Keeping one direction of a positive remainder for a quadratic-plus-quartic potential on the half-line

(a) A particle on the half-line x > 0, with ψ(0) = 0, has H = −d²/dx² + V with V = x⁴/4 − x²/2 (ħ²/2m = 1). E₀ is its lowest energy. Compare V with a solvable potential, then improve that bound by the Cauchy–Schwarz inequality.
(b) As in (a), with V = 2x⁴ − x²/2.

Bounds are rounded outwards (lower ones down, upper ones up). Percentages come from the rounded numbers as printed.

(a) Writing ψ = xf(x) makes f a radial function in 3 dimensions, with ∇²f = f″ + 2f′/x and weight x².

With the harmonic potential V₀ = x², H₀ has levels eₙ = 4n + 3. It has φ = e^(−x²/2) at energy e₀ = 3 and a gap Δ = 4 above it. The remainder P = V − V₀ + 9/4 is nonnegative,
  V − V₀ + 9/4 = x⁴/4 − 3x²/2 + 9/4 = (1/4)(x² − 3)² ≥ 0
and dropping it gives E₀ ≥ 3 − 9/4 = 3/4.

Keep instead P ≥ |Pφ⟩⟨Pφ|/⟨P⟩ and H₀ ≥ e₀ + Δ(1 − |φ⟩⟨φ|). Their sum exceeds e₀ by at least the lower eigenvalue δ of a 2 × 2 matrix on the span of φ and Pφ, with trace Δ + ⟨P²⟩/⟨P⟩ and determinant Δ⟨P⟩. Averaging over the normalized φ², ⟨xⁿ⁺²⟩/⟨xⁿ⟩ = (n + 3)/2, so ⟨x²⟩ = 3/2, ⟨x⁴⟩ = 15/4, ⟨x⁶⟩ = 105/8 and ⟨x⁸⟩ = 945/16. Then
  ⟨P⟩ = ⟨x⁴/4 − 3x²/2 + 9/4⟩ = 15/16 − 9/4 + 9/4 = 15/16
  ⟨P²⟩ = ⟨x⁸/16 − 3x⁶/4 + 27x⁴/8 − 27x²/4 + 81/16⟩ = 945/256 − 315/32 + 405/32 − 81/8 + 81/16 = 369/256
  trace = 4 + (369/256)/(15/16) = 443/80 and determinant = 15/4
so E₀ ≥ 3/4 + δ = 3/4 + 443/160 − √((443/160)² − 15/4) > 1.539. From above, φ itself gives E₀ ≤ 3/4 + 15/16 = 27/16 < 1.688.

Take f = (1 + 3x²/4)φ with φ = e^(−3x²/4), so that f′/φ = −9x³/8. Averaging over the normalized φ², ⟨xⁿ⁺²⟩/⟨xⁿ⟩ = (n + 3)/3, so ⟨x²⟩ = 1, ⟨x⁴⟩ = 5/3, ⟨x⁶⟩ = 35/9 and ⟨x⁸⟩ = 35/3. Then
  norm = ⟨9x⁴/16 + 3x²/2 + 1⟩ = 15/16 + 3/2 + 1 = 55/16
  kinetic = ⟨81x⁶/64⟩ = 315/64
  potential = ⟨9x⁸/64 + 3x⁶/32 − x⁴/2 − x²/2⟩ = 105/64 + 35/96 − 5/6 − 1/2 = 43/64
and E₀ ≤ (315/64 + 43/64)/(55/16) = 179/110 < 1.628.

So 1.539 ≤ E₀ ≤ 1.628, a gap of 4.8% of the zero-point energy (1.86). Numerically (uncertified) E₀ ≈ 1.6127. On the same scale the lower bounds 0.750 and 1.539 miss it by 46% and 4.0%, and the upper bounds 1.688 and 1.628 by 4.0% and 0.82%. The projection recovers 91% of what dropping P lost.

(b) With the harmonic potential V₀ = 25x²/4, H₀ has levels eₙ = (5/2)(4n + 3). It has φ = e^(−5x²/4) at energy e₀ = 15/2 and a gap Δ = 10 above it. The remainder P = V − V₀ + 57/10 is nonnegative,
  V − V₀ + 57/10 = 2x⁴ − 27x²/4 + 57/10 = 2(x² − 27/16)² + 3/640 ≥ 0
and dropping it gives E₀ ≥ 15/2 − 57/10 = 9/5.

Averaging over the normalized φ², ⟨xⁿ⁺²⟩/⟨xⁿ⟩ = (n + 3)/5, so ⟨x²⟩ = 3/5, ⟨x⁴⟩ = 3/5, ⟨x⁶⟩ = 21/25 and ⟨x⁸⟩ = 189/125. Then
  ⟨P⟩ = ⟨2x⁴ − 27x²/4 + 57/10⟩ = 6/5 − 81/20 + 57/10 = 57/20
  ⟨P²⟩ = ⟨4x⁸ − 27x⁶ + 5469x⁴/80 − 1539x²/20 + 3249/100⟩ = 756/125 − 567/25 + 16407/400 − 4617/100 + 3249/100 = 21411/2000
  trace = 10 + (21411/2000)/(57/20) = 26137/1900 and determinant = 57/2
so E₀ ≥ 9/5 + δ = 9/5 + 26137/3800 − √((26137/3800)² − 57/2) > 4.3412. From above, φ itself gives E₀ ≤ 9/5 + 57/20 = 93/20 = 4.65.

Take f = (1 + x²)φ with φ = e^(−3x²/2), so that f′/φ = −3x³ − x. Averaging over the normalized φ², ⟨xⁿ⁺²⟩/⟨xⁿ⟩ = (n + 3)/6, so ⟨x²⟩ = 1/2, ⟨x⁴⟩ = 5/12, ⟨x⁶⟩ = 35/72 and ⟨x⁸⟩ = 35/48. Then
  norm = ⟨x⁴ + 2x² + 1⟩ = 5/12 + 1 + 1 = 29/12
  kinetic = ⟨9x⁶ + 6x⁴ + x²⟩ = 35/8 + 5/2 + 1/2 = 59/8
  potential = ⟨2x⁸ + 7x⁶/2 + x⁴ − x²/2⟩ = 35/24 + 245/144 + 5/12 − 1/4 = 479/144
and E₀ ≤ (59/8 + 479/144)/(29/12) = 1541/348 < 4.4282.

So 4.3412 ≤ E₀ ≤ 4.4282, a gap of 2.0% of the zero-point energy (4.45). Numerically (uncertified) E₀ ≈ 4.42208. On the same scale the lower bounds 1.8000 and 4.3412 miss it by 59% and 1.8%, and the upper bounds 4.6500 and 4.4282 by 5.1% and 0.14%. The projection recovers 97% of what dropping P lost.